Finite-size gap criteria for a qutrit chain with a matrix-product ground state

On an infinite chain with the states |0⟩, |1⟩, |2⟩, Ω has amplitudes ⋯A(s₁)A(s₂)⋯, where
A(0) = [[3,−1], [0,1]]
A(1) = [[2,0], [−2,2]]
A(2) = [[0,0], [2,2]]
In H = Σhᵢ, each h projects 2 adjacent sites on the kernel of their density matrix in Ω. Bound the bulk gap Δ.

All bounds are rounded outwards (lower ones down, upper ones up). The percentage width comes from the printed bounds.

The entries of A(s₁)A(s₂) give the 2-site states that occur in Ω:
(1,1): 9|00⟩ + 8|01⟩ − 2|02⟩ + 6|10⟩ + 4|11⟩
(1,2): −4|00⟩ − 2|01⟩ − 2|02⟩ − 2|10⟩
(2,1): −2|01⟩ + 2|02⟩ − 6|10⟩ − 8|11⟩ + 4|12⟩ + 6|20⟩ + 4|22⟩
(2,2): |00⟩ + 2|01⟩ + 2|02⟩ + 4|10⟩ + 4|11⟩ + 4|12⟩ + 4|21⟩ + 4|22⟩
They span 4 of 9 dimensions. Products of length 2 span all 2×2 matrices and 3 sites have exactly 4 zero-energy states. So on any longer stretch those differ only by their end indices, and Ω is the infinite chain's only one. The range of h is the orthogonal complement, spanned by these vectors:
|12⟩ − |22⟩
2|12⟩ − 2|20⟩ − 3|21⟩ + |22⟩
2|00⟩ − |01⟩ − 3|10⟩ + 2|11⟩ − |12⟩ + 2|21⟩
2|01⟩ − 2|10⟩ − |11⟩ − |12⟩ − 2|20⟩ + 3|21⟩
2|00⟩ − 3|01⟩ − 2|02⟩ + |10⟩ − |11⟩ + |12⟩ − 2|20⟩ + |22⟩

H² is H plus anticommutators, and only those of overlapping terms can be negative. Projectors obey {h₁,h₂} ≥ −c(h₁ + h₂), where c² is the largest eigenvalue x < 1 of h₁h₂. Its distinct blocks with such an x above 0:
On the 27 states connected to |000⟩ h₁ and h₂ have ranks 15 and 15; x = 0.533
So c ≤ 0.731: H² ≥ (1 − 2c)H has coefficient −0.462 and fails.

Finite-size criteria. Let εₘ be the least nonzero level of m consecutive terms. Here ε₅ ≥ 0.0903, so for weights wⱼ the translates of (Σwⱼhⱼ)² sum to at least ε₅(Σwⱼ)²H/5, by Cauchy–Schwarz. That sum counts the products of terms n apart with weight qₙ = Σwⱼwⱼ₊ₙ. Compared with q₁H², it lacks only products of commuting terms, which are ≥ 0, and h² = h bounds its excess.
Knabe's flat weights: w = (1, 1, 1, 1, 1), q = (5, 4, 3, 2, 1), so 4H² + H ≥ (5²/5)·0.0903H, which is empty unless ε₅ > 1/5.
Gosset and Mozgunov's j(m + 1 − j): w = (5, 8, 9, 8, 5), q = (259, 224, 154, 80, 25), so 224H² + 35H ≥ (35²/5)·0.0903H, which is empty unless ε₅ > 1/7.

The transfer map E(X) = ΣA(s)XA(s)ᵀ is [[13,−3,−3,1], [−4,7,0,−1], [−4,0,7,−1], [8,0,0,9]] on X₁₁,X₁₂,X₂₁,X₂₂. From (x − 5)(x − 7)²(x − 17) = 0 its top eigenvalue is λ = 17, with left eigenvector L = [[10,−3], [−3,2]] and right R = [[2,−1], [−1,2]]. The next in modulus is 7, so the correlation length is 1.13.

One site has density matrix [[147,115,−4], [115,100,−6], [−4,−6,8]]/255. A single mode Σₓe^(ikx)(Oₓ − ⟨O⟩)Ω is orthogonal to Ω, so Δ is at most its energy f/S, where f and S are the Fourier sums over all x of ⟨O₀†HOₓ⟩ and of the connected Cₓ = ⟨O₀†Oₓ⟩. Cₓ and S come from unrounded values:
O | ⟨O⟩ | C₀, C₁, C₂ | f | k | S | Δ ≤
|0⟩⟨0| | 49/85 | 0.244, −96/7225, −0.00417 | 0.2328 − 0.1170 cos k | 0 | 0.2053 | 0.565
|0⟩⟨1| | 23/51 | 491/2601, 0.0333, 0.0141 | 0.162 − 0.0763 cos k | 0 | 0.304 | 0.282
|0⟩⟨2| | −4/255 | 0.0311, 0.00667, 0.00420 | 0.0287 − 0.00641 cos k | 0 | 0.0608 | 0.367
|1⟩⟨0| | 23/51 | 0.373, 0.0333, 0.0141 | 0.431 − 0.0859 cos k | 0 | 0.488 | 0.708
|1⟩⟨1| | 20/51 | 620/2601, −0.00984, −0.00289 | 0.2874 − 0.1095 cos k | 0 | 0.2105 | 0.846
|1⟩⟨2| | −2/85 | 0.0308, 4/1275, 0.00259 | 0.03778 − 0.01044 cos k | 0 | 0.04776 | 0.573
|2⟩⟨0| | −4/255 | 0.576, 0.00667, 0.00420 | 0.678 − 0.141 cos k | 0 | 0.606 | 0.887
|2⟩⟨1| | −2/85 | 0.392, 4/1275, 0.00259 | 0.404 − 0.129 cos k | 0 | 0.409 | 0.673
|2⟩⟨2| | 8/255 | 0.0304, 0.00640, 0.00249 | 0.0238 − 0.00384 cos k | 0 | 0.0514 | 0.389
Optimizing a plane wave of one tensor B that replaces the A's on 1, 2, 3, 4, 5 sites (8, 24, 72, 216, 648 parameters, 2 s) gives Δ ≤ 0.126, 0.124, 0.124, 0.123, 0.123 at k = 0.

The lower bounds from each length follow, but no length makes a finite-size criterion positive. A semidefinite program also finds a γ for which H² − γH splits into positive m-term pieces and positive distant products, so Δ ≥ γ.
m | largest matrix | εₘ ≥ | unknowns in the program | γ | seconds
2 | 27 | 0.2697 | 15 | fails (≈ −0.16) | <0.01
3 | 81 | 0.1455 | 276 | 0.0309 | 0.09
4 | 243 | 0.1037 | 3003 | 0.0812 | 7
5 | 729 | 0.0903 | – | not run | 0.4

So 0.0812 ≤ Δ ≤ 0.123, a width of 34% of the upper bound.

Multiplying A(2) by t and rebuilding h gives these brackets, from γ on 3 terms and B on 4 sites:
t | correlation length | Δ
1/3 | 1.16 | 0 to 0.0535
1/2 | 1.15 | 0.0116 to 0.0897
1 | 1.13 | 0.0309 to 0.123
2 | 2.11 | 0.0204 to 0.0387
3 | 1.02 | 0.0144 to 0.0931